Weighted clusters for the spin-1/2 Heisenberg model on the columnar dimer cubic lattice, J = (0.6, 0.3, 1)

Spins 1/2 sit on the infinite columnar dimer cubic lattice. Its 3D cell has two sites (A1, A2), and A2(−1,0,0) is A2 shifted by (−1,0,0) cells. Each cell's six bonds form three symmetry classes:
class 1, J₁ = 0.6: A1–A2 (making dimers)
class 2, J₂ = 0.3: A1–A2(−1,0,0) (making dimers)
class 3, J₃ = 1: A1–A1(0,1,0), A1–A1(0,0,1), A2–A2(0,1,0), A2–A2(0,0,1) (making sheets)
H = Σ J Sᵢ·Sⱼ counts each bond once, with ħ = 1. Bound the ground-state energy per site, e.

Bounds are rounded outwards (lower ones down, upper ones up). Gaps and percentages come from the printed numbers.

Let c₁, c₂, c₃ be the means of ⟨S·S⟩ over each class. Then e = 0.3 c₁ + 0.15 c₂ + 2c₃. Adding angular momenta shows 4c₃ ≥ −3/2 on a four-arm star (A1, A1(0,1,0), A1(0,−1,0), A1(0,0,1), A1(0,0,−1)), c₁ + 4c₃ ≥ −7/4 on a five-arm star (A1, A2, A1(0,1,0), A1(0,−1,0), A1(0,0,1), A1(0,0,−1)) and c₂ + 4c₃ ≥ −7/4 on a five-arm star (A1, A1(0,1,0), A1(0,−1,0), A1(0,0,1), A1(0,0,−1), A2(−1,0,0)). Multiplying by 0.05, 0.3 and 0.15 and summing gives e ≥ −0.8625.

Any state bounds e from above. These repeat a unit along the given cell vectors, perhaps with commuting or disjoint gates on top, so that interval arithmetic can evaluate them on the infinite lattice.
optimized unit | repeated by | e ≤
four unentangled spins | (1,0,0) (0,1,1) (0,1,−1) | −0.6125 + 10⁻⁶
four spins with 12 commuting gates exp(−iθSᶻSᶻ), one a bond, in local axes | (1,0,0) (0,1,1) (0,1,−1) | −0.7374
one 16-site cluster | (1,0,2) (1,0,−2) (0,2,0) | −0.7031
one 16-site cluster joined by four 4-site gates | (1,0,2) (1,0,−2) (0,2,0) | −0.7486

For Anderson's cluster bound, spread one cell's total couplings, 0.6 for c₁, 0.3 for c₂ and 4 for c₃, over the matching terms in a cluster, to make an operator W. Averaged over its symmetry copies, ⟨W⟩ = 2e in the ground state, so e ≥ λ/2 for its lowest eigenvalue λ. The weights can be tuned, and other terms added with weights that cancel over equivalent places, since neither changes that average. These are six of 45 clusters tried with tuned weights, each the best trade-off of bound and simplicity in its size range, except V, picked as a weaker contrast:
I, A1 with its six neighbours: A1, A2(−1,0,0), A2, A1(0,1,0), A1(0,−1,0), A1(0,0,1), A1(0,0,−1)
II, A1 with its six neighbours and one further site: A1, A2(−1,0,0), A2, A1(1,0,0), A1(0,1,0), A1(0,−1,0), A1(0,0,1), A1(0,0,−1)
III, A1 with its six neighbours and four further sites: A1, A2(−1,0,0), A2, A1(0,1,0), A1(0,−1,0), A1(0,0,1), A1(0,0,−1), A2(−1,1,0), A2(−1,−1,0), A2(−1,0,1), A2(−1,0,−1)
IV, a class-2 bond with its ten neighbours: A1, A2(−1,0,0), A2, A1(−1,0,0), A1(0,1,0), A1(0,−1,0), A1(0,0,1), A1(0,0,−1), A2(−1,1,0), A2(−1,−1,0), A2(−1,0,1), A2(−1,0,−1)
V, a class-1 bond with its ten neighbours: A1, A2, A1(1,0,0), A2(−1,0,0), A1(0,1,0), A1(0,−1,0), A1(0,0,1), A1(0,0,−1), A2(0,1,0), A2(0,−1,0), A2(0,0,1), A2(0,0,−1)
VI, a class-2 bond with its ten neighbours and two further sites: A1, A2(−1,0,0), A2, A1(−1,0,0), A1(1,0,0), A2(−2,0,0), A1(0,1,0), A1(0,−1,0), A1(0,0,1), A1(0,0,−1), A2(−1,1,0), A2(−1,−1,0), A2(−1,0,1), A2(−1,0,−1)

The table has certified lower bounds on e, with the number of free weights in brackets. The gap is from a row's best bound to the best trial state's energy, relative to that energy's magnitude, 0.7486.
cluster | sites | bonds by class | equal weights | tuned weights | added pair terms | added four-site terms | gap | seconds
I | 7 | 1+1+4 | −0.8415 | none free | none free | none free | 12% | <0.1
II | 8 | 1+2+4 | −0.8609 | −0.8415 (1) | −0.8396 (2) | none free | 12% | 0.2
III | 11 | 1+5+8 | −0.8773 | −0.8356 (2) | −0.8344 (5) | −0.8344 (47) | 11% | 0.5
IV | 12 | 2+5+8 | −0.8595 | −0.8344 (1) | none free | none free | 11% | 0.4
V | 12 | 5+2+8 | −0.8754 | −0.8379 (1) | none free | none free | 12% | 0.5
VI | 14 | 2+7+8 | −0.8627 | −0.8342 (2) | −0.8311 (4) | not run | 11% | 1
On VI, tuned weights close 25% of the gap from −0.8627 and added pair terms 2.7%. The 11 sites of III beat the 12 of V by 0.0035.

Number the sites of IV from 1 to 12. Each row's terms share its weight evenly.
for | terms | equal weight | mean in a ground state of that W | tuned weight
c₁ | 1–3, 2–4 | 0.6 | −0.278 | 0.6
c₂ | 1–2 | 0.06 | −0.175 | 0.6
c₂ | 5–9, 6–10, 7–11, 8–12 | 0.24 | −0.374 | −0.3
c₃ | 1–5, 1–6, 1–7, 1–8, 2–9, 2–10, 2–11, 2–12 | 4 | −0.363 | 4
Equal weights let c₂ be −0.374 on 5–9 but −0.175 on the equivalent 1–2. Tuning gives these two terms the weights −0.075 and 0.60, and both means become −0.260 in a mixture of the tuned W's lowest states. For total Sᶻ = 0, 1, 2, 3, 4, W's lowest levels are −1.6692, −1.6682, −1.6656, −1.6603, −1.6494, and no other sector goes below the least of them. With these rounded weights, interval Cholesky factorization proves W ≥ −1.6693, so e ≥ −0.8347. The table's −0.8344 comes from a separate certificate, with the weights tuned to seven decimals.

The best lower bound is the table's entry for VI with added pair terms, whose certificate isn't printed. So −0.8311 ≤ e ≤ −0.7486, which is 0.1361 to 0.2186 below the unentangled state's −0.6125. Quantum Monte Carlo on 1200 sites at temperature 1/40 gives an uncertified −0.7553 ± 0.0001, 92% of the way from the lower bound to the upper.
uncertified mean | optimum of cluster VI | best trial state | difference × coefficient in e
c₁ | −0.2680 | −0.2597 | 0.0025
c₂ | −0.2293 | −0.1836 | 0.0069
c₃ | −0.3581 | −0.3216 | 0.0730
The last column adds up to 0.0824, which differs from cluster VI's gap of 0.0825 owing to rounding.

Retuning cluster IV, without added terms, at other values of J₂ gives these bounds, beside its uncertified means:
J₂ | e ≥ | c₁ | c₂ | c₃
−0.3 | −0.8237 | −0.27 | 0.12 | −0.36
−0.1 | −0.8145 | −0.27 | 0.06 | −0.37
0.1 | −0.8150 | −0.27 | −0.09 | −0.36
0.5 | −0.8615 | −0.28 | −0.28 | −0.35
0.7 | −0.8908 | −0.28 | −0.30 | −0.35
1.1 | −0.9561 | −0.28 | −0.35 | −0.34
Used as a trial state at another J₂, the original ground state has energy e + (0.5 c₂)(J₂ − 0.3), which can't be below that row's bound. Since e ≤ −0.7486, J₂ = 1.1 gives c₂ ≥ (−0.9561 + 0.7486)/0.4 ≥ −0.519.